Ising model on the triangular lattice, with J₁, J₂, J₄ and h

The infinite triangular lattice consists of the integer points (x, y), with metric R² = x² + xy + y². Each site has a spin σ = ±1, and H = Σ J σᵢσⱼ − Σ h σᵢ, counting each pair once, with couplings labelled by symmetry class.

class | R² | example | pairs per site
1 | 1 | (0,0) to (1,0) | 3
2 | 3 | (0,0) to (1,1) | 3
4 | 7 | (0,0) to (2,1) | 6

Bound the ground-state energy per site, E₀, for (J₁, J₂, J₄, h) = (3, 1, 1, 14), (3, −1, 1, 2), (−3, −1, 2, 1) and (12, 4, −2, 13).

With spatial averages M = ⟨σ⟩ and C = ⟨σᵢσⱼ⟩, the energy per site is E = 3J₁C₁ + 3J₂C₂ + 6J₄C₄ − hM. An inequality that holds in every state of a small cluster can be averaged over all the cluster's symmetry images. That makes it a linear constraint on these moments in any configuration, periodic or not. Below, a, b, c, … are the values on a cluster's sites, in order, and brackets give the classes of their pairs. Each step adds a constraint that the last optimum violates, and minimizes E again. The steps were picked from a wider search, with the final certificate known.

For (3, 1, 1, 14), E = −14M + 9C₁ + 3C₂ + 6C₄. Term by term, E ≥ −32 at the moments (M, C₁, C₂, C₄) = (1, −1, −1, −1).
On the pair a (0,0), b (1,0) [in class 1], L₁ = ⟨(1−a)(1−b)⟩ = 1 − 2M + C₁ ≥ 0. It was −2 at the last optimum; now linear programming gives E ≥ −18 at (0, −1, −1, −1).
On the equilateral triangle a (3,0), b (0,1), c (1,3) [all pairs in class 4], ⟨(a+b+c)²⟩ = 3 + 6C₄ ≥ 1, as the sum is odd, so L₂ = 1 + 3C₄ ≥ 0. It was −2; now E ≥ −14 at (0, −1, −1, −1/3).
On (2,0), (0,1), (1,2) [all pairs in class 2], (a+b+c)² ≥ 1 gives L₃ = 1 + 3C₂ ≥ 0. It was −2; now E ≥ −12 at (0, −1, −1/3, −1/3).
On (0,0), (1,0), (0,1) [all pairs in class 1], (a+b+c)² ≥ 1 gives L₄ = 1 + 3C₁ ≥ 0. It was −2; now E ≥ −32/3 at (1/3, −1/3, −1/3, −1/3).
On a (1,0), b (2,0), c (−1,1), d (0,3) [ab in class 1; ac in 2; ad, bc, bd, cd in 4], ⟨(a+b+c+d−1)²⟩ = 5 − 8M + 2C₁ + 2C₂ + 8C₄ ≥ 1, so L₅ = 2 − 4M + C₁ + C₂ + 4C₄ ≥ 0. It was −4/3; now E ≥ −26/3 at (1/3, −1/3, −1/3, 0).
On the rhombus a (0,0), b (1,0), c (0,1), d (1,1) [ab, ac, bc, bd, cd in 1; ad in 2], ⟨(a+b+c+d−1)²⟩ = 5 − 8M + 10C₁ + 2C₂ ≥ 1, so L₆ = 2 − 4M + 5C₁ + C₂ ≥ 0. It was −4/3; now E ≥ −64/9 at (5/9, 1/9, −1/3, 1/9).
On (0,0), (1,1) [in class 2], L₇ = ⟨(1−a)(1−b)⟩ = 1 − 2M + C₂ ≥ 0. It was −4/9; now E ≥ −7 at (1/2, 0, 0, 0).
The certificate is E + 7 = (5/4)L₁ + (3/2)L₅ + (5/4)L₆ + (1/4)L₇, in which no term is negative. From above, a search of periodic cells suggests σ = −1 only at (0,0), with periods (2,0), (0,2) (4-site 2×2 cell). Per cell 6 of 12, 6 of 12 and 12 of 24 pairs are antiparallel, which matches the optimum, so E₀ = −7.
Relative to the ordering energy (a uniformly random configuration’s energy minus this one’s), 7, the gap went 357%, 157%, 100%, 71%, 52%, 24%, 1.6%, 0, and dropping one constraint reopens it to 14% (L₁), 29% (L₅), 24% (L₆) or 1.6% (L₇). For general couplings the multipliers are (5h − 6J₁ − 30J₂ − 12J₄)/8 on L₁, 3J₄/2 on L₅, (6J₁ + 6J₂ − h)/8 on L₆ and (18J₂ + h − 6J₁ − 12J₄)/8 on L₇. Varying h alone, the proof holds for 12 ≤ h ≤ 24. Below 12 the structure is beaten by σ = −1 only where y ≡ 0 mod 2 (2-site cell), with moments (0, −1/3, −1/3, −1/3).

For (3, −1, 1, 2), E = −2M + 9C₁ − 3C₂ + 6C₄. With L₁ to L₇, E ≥ −26/3 at (1/3, −1/3, 1, −1/3).
The certificate is E + 26/3 = L₁ + 2L₂ + (8/3)L₄ + 3(1 − C₂). Take σ = −1 only where x − y ≡ 0 mod 3 (3-site √3×√3 cell). Per cell 6 of 9, 0 of 9 and 12 of 18 pairs are antiparallel, which matches the optimum, so E₀ = −26/3.
Relative to the ordering energy, 26/3, dropping one constraint reopens the gap to 31% (L₂) or 50% (L₄). Dropping just L₁ costs nothing. The simpler choice of σ = −1 only where y ≡ 0 mod 2 (2-site cell) has moments (0, −1/3, −1/3, −1/3), so the certificate's nonzero terms are L₁ = 2/3 and 1 − C₂ = 4/3, and it lies 2/3 + 3·(4/3) = 14/3 above the lower bound.

For (−3, −1, 2, 1), E = −M − 9C₁ − 3C₂ + 12C₄. With L₁ to L₇, E ≥ −50/3 at (2/3, 1, 1, −1/3).
On (0,0), (2,1) [in class 4], L₈ = ⟨(1−a)(1−b)⟩ = 1 − 2M + C₄ ≥ 0. It was −2/3; now E ≥ −49/3 at (1/3, 1, 1, −1/3).
On (0,0), (1,0), (2,1) [ab in 1; bc in 2; ac in 4], (a−b+c)² ≥ 1 gives L₉ = 1 − C₁ − C₂ + C₄ ≥ 0. It was −4/3; now E ≥ −37/3 at (1/3, 1, −1/3, −1/3).
On (0,0), (1,0), (1,1) [ab, bc in 1; ac in 2], (a−b+c)² ≥ 1 gives L₁₀ = 1 − 2C₁ + C₂ ≥ 0. It was −4/3; now E ≥ −29/3 at (1/3, 5/9, 1/9, −1/3).
On a (2,0), b (3,0), c (0,1), d (1,1), e (0,2), f (1,3) [ab, ad, cd, ce, de in 1; ac, bd, ef in 2; ae, df in a further class 3, with R² = 4; af, bc, be, bf, cf in 4], ⟨(a+b+c−d+e+f−1)²⟩ = 7 − 8M − 2C₁ + 2C₂ + 10C₄ ≥ 1, so L₁₁ = 3 − 4M − C₁ + C₂ + 5C₄ ≥ 0. It was −4/9; now E ≥ −86/9 at (2/9, 5/9, 1/9, −1/3).
On (0,0), (1,0), (2,0) [ab, bc in 1; ac in 3], (a−b+c)² ≥ 1 gives 1 − 2C₁ + C₃ ≥ 0. On a (1,−1), b (−2,0), c (0,0), d (0,1) [ac, cd in 1; ad in 2; bc in 3; ab, bd in 4], ⟨(a+b−c+d−1)²⟩ = 5 − 4M − 4C₁ + 2C₂ + 4C₄ − 2C₃ ≥ 1, so 2 − 2M − 2C₁ + C₂ + 2C₄ − C₃ ≥ 0. Adding these two cancels C₃ and leaves L₁₂ = 3 − 2M − 4C₁ + C₂ + 2C₄ ≥ 0. It was −2/9; now E ≥ −85/9 at (1/9, 5/9, 1/9, −1/3).
On a (0,−1), b (1,−1), c (0,0), d (1,0), e (2,0), f (0,1), g (1,1), k (2,1), l (−1,2), add these lines, whose means follow the arrows:
  d + f − (a + b + e + k) − 2l → −4M
  −(ac + bd + cd + cf + de + df + dg + fg + gk) − 2fl → −11C₁
  cg → C₂
  ae + al + bk + bl + el + kl → 6C₄
Over 2⁹ states the least sum is −8, so L₁₃ = 8 − 4M − 11C₁ + C₂ + 6C₄ ≥ 0. It was −4/9; now E ≥ −28/3 at (0, 5/9, 1/9, −1/3).
The certificate is E + 28/3 = (25/12)L₂ + (17/4)L₉ + L₁₀ + (1/4)L₁₃. Take σ = −1 only where y ≡ 0, 1, 2 mod 6 (6-site cell). Per cell 4 of 18, 8 of 18 and 24 of 36 pairs are antiparallel, which matches the optimum, so E₀ = −28/3.
Relative to the ordering energy, 28/3, the gap went 79%, 75%, 32%, 3.6%, 2.4%, 1.2%, 0, and dropping one constraint reopens it to 43% (L₂), 61% (L₉), 11% (L₁₀) or 1.2% (L₁₃). As M = (1/4)L₂ + (3/4)L₉ + L₁₀ − (1/4)L₁₃, any configuration within ε of E₀ has −ε ≤ M ≤ ε.

For (12, 4, −2, 13), E = −13M + 36C₁ + 12C₂ − 12C₄. With L₁ to L₁₃, E ≥ −28 at (0, −1/3, −1/3, 1).
On (1,0), (3,1), (0,2) [ac in 2; ab, bc in 4], (a−b+c)² ≥ 1 gives L₁₄ = 1 + C₂ − 2C₄ ≥ 0. It was −4/3; now E ≥ −20 at (0, −1/3, −1/3, 1/3).
On a cluster of 10 sites, optimized weights (not listed), checked on all 2¹⁰ states, give L₁₅ = 23 − 26M + 60C₁ + 21C₂ − 18C₄ ≥ 0. It was −10; now E ≥ −15 at (3/13, −1/3, 1, 1).
On (0,0), (2,1), (1,2) [bc in 1; ab, ac in 4], (b+c−a)² ≥ 1 gives L₁₆ = 1 + C₁ − 2C₄ ≥ 0. It was −4/3, but (−5/13, −1/3, −1/3, 1/3) still reaches −15.
On a (0,−1), b (1,−1), c (2,−1), d (−1,0), e (0,0), f (1,0), g (2,0), k (−1,1), l (0,1), m (1,1), o (2,1), p (−1,2), r (0,2), s (1,2), add:
  −(a + b + d + g + k + o + r + s) − 2(e + f + l + m) → −16M
  4(be + ef + ek + el + fl + fm + gm + lm + mr) + 3(ad + ae + bf + de + fg + kl + lr + mo + ms + os) + 2(ab + bc + cf + cg + dk + go + kp + lp + pr + rs) → 86C₁
  2(ak + bd + bg + gs + kr + or) + af + bl + ce + cm + dl + ep + fk + fo + fr + gl + ls + mp → 24C₂
  −(ag + ap + bo + cd + cs + dr + ks + op) − 2(am + bp + br + ck + cr + dm + eo + es + gk + gp) → −28C₄
  al + df + fs + lo − (ac + co + dp + ps) → 0, in class 3
Over 2¹⁴ states the least sum is −30, so L₁₇ = 15 − 8M + 43C₁ + 12C₂ − 14C₄ ≥ 0. It was −64/13; now E ≥ −97/7 at (1/7, −1/7, −1/7, 3/7).
The certificate is E + 97/7 = (3/14)L₁₄ + (3/7)L₁₅ + (17/56)L₁₆ + (13/56)L₁₇. Take σ = −1 only where 2x − y ≡ 0, 1, 2 mod 7 (7-site √7×√7 cell). Per cell 12 of 21, 12 of 21 and 12 of 42 pairs are antiparallel, which matches the optimum, so E₀ = −97/7.
Relative to the ordering energy, 97/7, the gap went 102%, 44%, 8.2%, 8.2%, 0, and dropping one constraint reopens it to 0.37% (L₁₄), 9.8% (L₁₅), 1.8% (L₁₆) or 8.2% (L₁₇). The simpler choice of σ = −1 only where y ≡ 0 mod 2 (2-site cell) has moments (0, −1/3, −1/3, −1/3), so the certificate's nonzero terms are L₁₄ = 4/3, L₁₅ = 2, L₁₆ = 4/3 and L₁₇ = 4/3, and it lies (3/14)·(4/3) + (3/7)·2 + (17/56)·(4/3) + (13/56)·(4/3) = 13/7 above the lower bound.

The searches whose results were kept took 3 s.